³¹P in the d5/2–s1/2–d3/2 shell model with a contact force

³¹P is modelled as seven protons and eight neutrons outside an inert ¹⁶O core, in the finite basis of the orbits 0d5/2, 1s1/2 and 0d3/2 at ε = 0, 0.9 and 5.1 MeV. They interact only through the contact force −C b³ δ(r₁ − r₂), for oscillator orbitals of length b, with C = 40 MeV for pairs of isospin 0 and 60 MeV for isospin 1. Bound the ground-state energy E, the lowest of 44,133 levels.

Bounds are rounded outwards (lower ones down, upper ones up). Gaps come from the printed numbers, and each set of other percentages is rounded to sum to 100%, counting any unlisted rest.

Diagonal elements of the interaction V, in MeV:
d5/2–d5/2, J = 0…5: −3.00, −1.09, −0.69, −0.61, −0.29, −0.95
d5/2–s1/2, J = 2, 3: −0.32, −0.79 (T = 0) and −0.71, 0 (T = 1)
d5/2–d3/2, J = 1…4: −2.40, −0.95, −0.50, −0.95 (T = 0) and 0, −0.34, 0, −1.14 (T = 1)
s1/2–s1/2, J = 0, 1: −2.44, −1.63
s1/2–d3/2, J = 1, 2: −0.79, −0.48 (T = 0) and 0, −0.48 (T = 1)
d3/2–d3/2, J = 0…3: −2.00, −0.80, −0.40, −0.80
Between J = 0 pairs in d5/2, s1/2, d3/2, V ≈ [−3.00, −1.03, −2.45; −1.03, −2.44, −0.84; −2.45, −0.84, −2.00].

Average over all determinants of protons (d5/2)⁶ (s1/2)¹, neutrons (d5/2)⁶ (s1/2)². Pair counts times means of the unrounded V, isospin 0 then 1, are 21·(−0.8572) + 45·(−0.6000) for d5/2–d5/2, 9·(−0.5953) + 27·(−0.2976) for d5/2–s1/2 and 1.5·(−1.6270) + 1.5·(−2.4405) for s1/2–s1/2. With Σε = 2.7, this centroid gives E ≤ −61.79.

H is the sum over 105 pairs of V + (ε₁ + ε₂)/14, whose lowest eigenvalues, with their (J, T), are at least −5.320 (0, 1), −3.456 (1, 0), −1.982 (2, 1) and −1.729 (0, 1). So E ≥ 105·(−5.320) ≥ −558.60. By Sasaki's bound one pair state holds at most (15 − 1)/2 = 7 pairs, so filling the multiplets gives E ≥ 21·(−5.320) + 21·(−3.456) + 63·(−1.982) ≥ −309.17.

Minimizing ⟨H⟩ over two-body density matrices that obey necessary conditions gives a lower bound. Coupled to good angular momentum, the matrix has 63 entries, with ⟨T²⟩ ≥ 3/4. D, Q and G require ⟨O†O⟩ ≥ 0 for O = aa, a†a† and a†a, and T1 and T2 require ⟨O†O + OO†⟩ ≥ 0 for a†a†a† and a†a†a, in blocks labelled by the rank and isospin of O. Where a row's optimum clearly violates a block not yet imposed, one is named.
conditions | blocks, largest size | E ≥ | gap | violated eigenvalue | time
D | 10, 5 | −558.59 | 12320% | G(1, 0): −9.0 | 30 ms
DQ | 20, 5 | −216.78 | 3775% | G(1, 0): −3.5 | 60 ms
DG | 22, 8 | −72.07 | 157% | Q(3, 0): −0.15 | 70 ms
DQG | 32, 8 | −71.19 | 135% | T2(3/2, 1/2): −0.14 | 90 ms
+T1 | 45, 22 | −70.58 | 120% | T2(3/2, 1/2): −0.074 | 0.2 s
+T2 | 60, 66 | −69.20 | 85% | – | 1 s
From above, Hartree–Fock (0.2 s) gives −62.60 and diagonalization (44,133 states, 7 s) gives −65.79. So −69.20 ≤ E ≤ −65.79 MeV, with the lower bound from the +T2 row, whose own certificate isn't printed. Gaps to that upper bound are shares of 4.00 MeV, the trial state's gain below the centroid.

In the trial state, the DQG certificate's squares make up its gap of 5.40 MeV (G 84%, Q 13%, D 3%). Of its 12 G blocks, these matter most. Listed, from unrounded values, are the lowest eigenvalue at the DQ optimum, the MeV lost if the block is dropped, its squares' value in the trial state, and the main transitions in its leading square.
block | eigenvalue | loss | value | transitions
(1, 0) | −3.50 | 14 | 1.11 | 43% d3/2→d5/2, 37% d5/2→d5/2, 9% s1/2→s1/2
(1, 1) | −0.83 | 3.5 | 1.08 | 50% d3/2→d5/2, 20% d5/2→d5/2, 16% s1/2→s1/2
(3, 0) | −3.50 | 3.2 | 1.16 | 57% d3/2→d5/2, 22% d3/2→d3/2, 17% d5/2→d5/2
(2, 0) | −2.77 | 2.0 | 0.65 | 54% d3/2→s1/2, 21% s1/2→d5/2, 12% d5/2→s1/2
(4, 0) | −2.77 | 0.56 | 0.26 | 83% d3/2→d5/2, 17% d5/2→d3/2
(2, 1) | −0.65 | 0.28 | 0.27 | 42% d3/2→d5/2, 19% s1/2→d5/2, 18% d3/2→s1/2
(0, 1) | 1.12 | 0.0082 | 0.03 | 42% d5/2→d5/2, 40% d3/2→d3/2, 18% s1/2→s1/2

The orbits' occupations (uncertified), and the number of pairs in the fullest J = 0 isotriplet, with I the total spin:
optimum | d5/2 | s1/2 | d3/2 | pairs | ⟨I²⟩
DQ | 8.22 | 2.78 | 4.00 | 36.63 | −342.7
DQG | 10.27 | 3.04 | 1.69 | 3.72 | 0.02
+T1 | 10.07 | 3.31 | 1.62 | 3.63 | 0.1
+T2 | 10.41 | 3.43 | 1.16 | 3.48 | 1.1
Hartree–Fock | 10.98 | 3.99 | 0.02 | 2.99 | 8.9
diagonalization | 10.38 | 3.86 | 0.76 | 2.98 | 8.8

With ⟨H⟩ ≤ −65.79 added, the last rung proves that the lowest state has, on average, 8.38 to 11.78 nucleons in d5/2, 1.34 to 4.00 in s1/2 and 0.11 to 3.31 in d3/2. So d5/2 holds at least 0.22 fewer than the 12 of simple filling.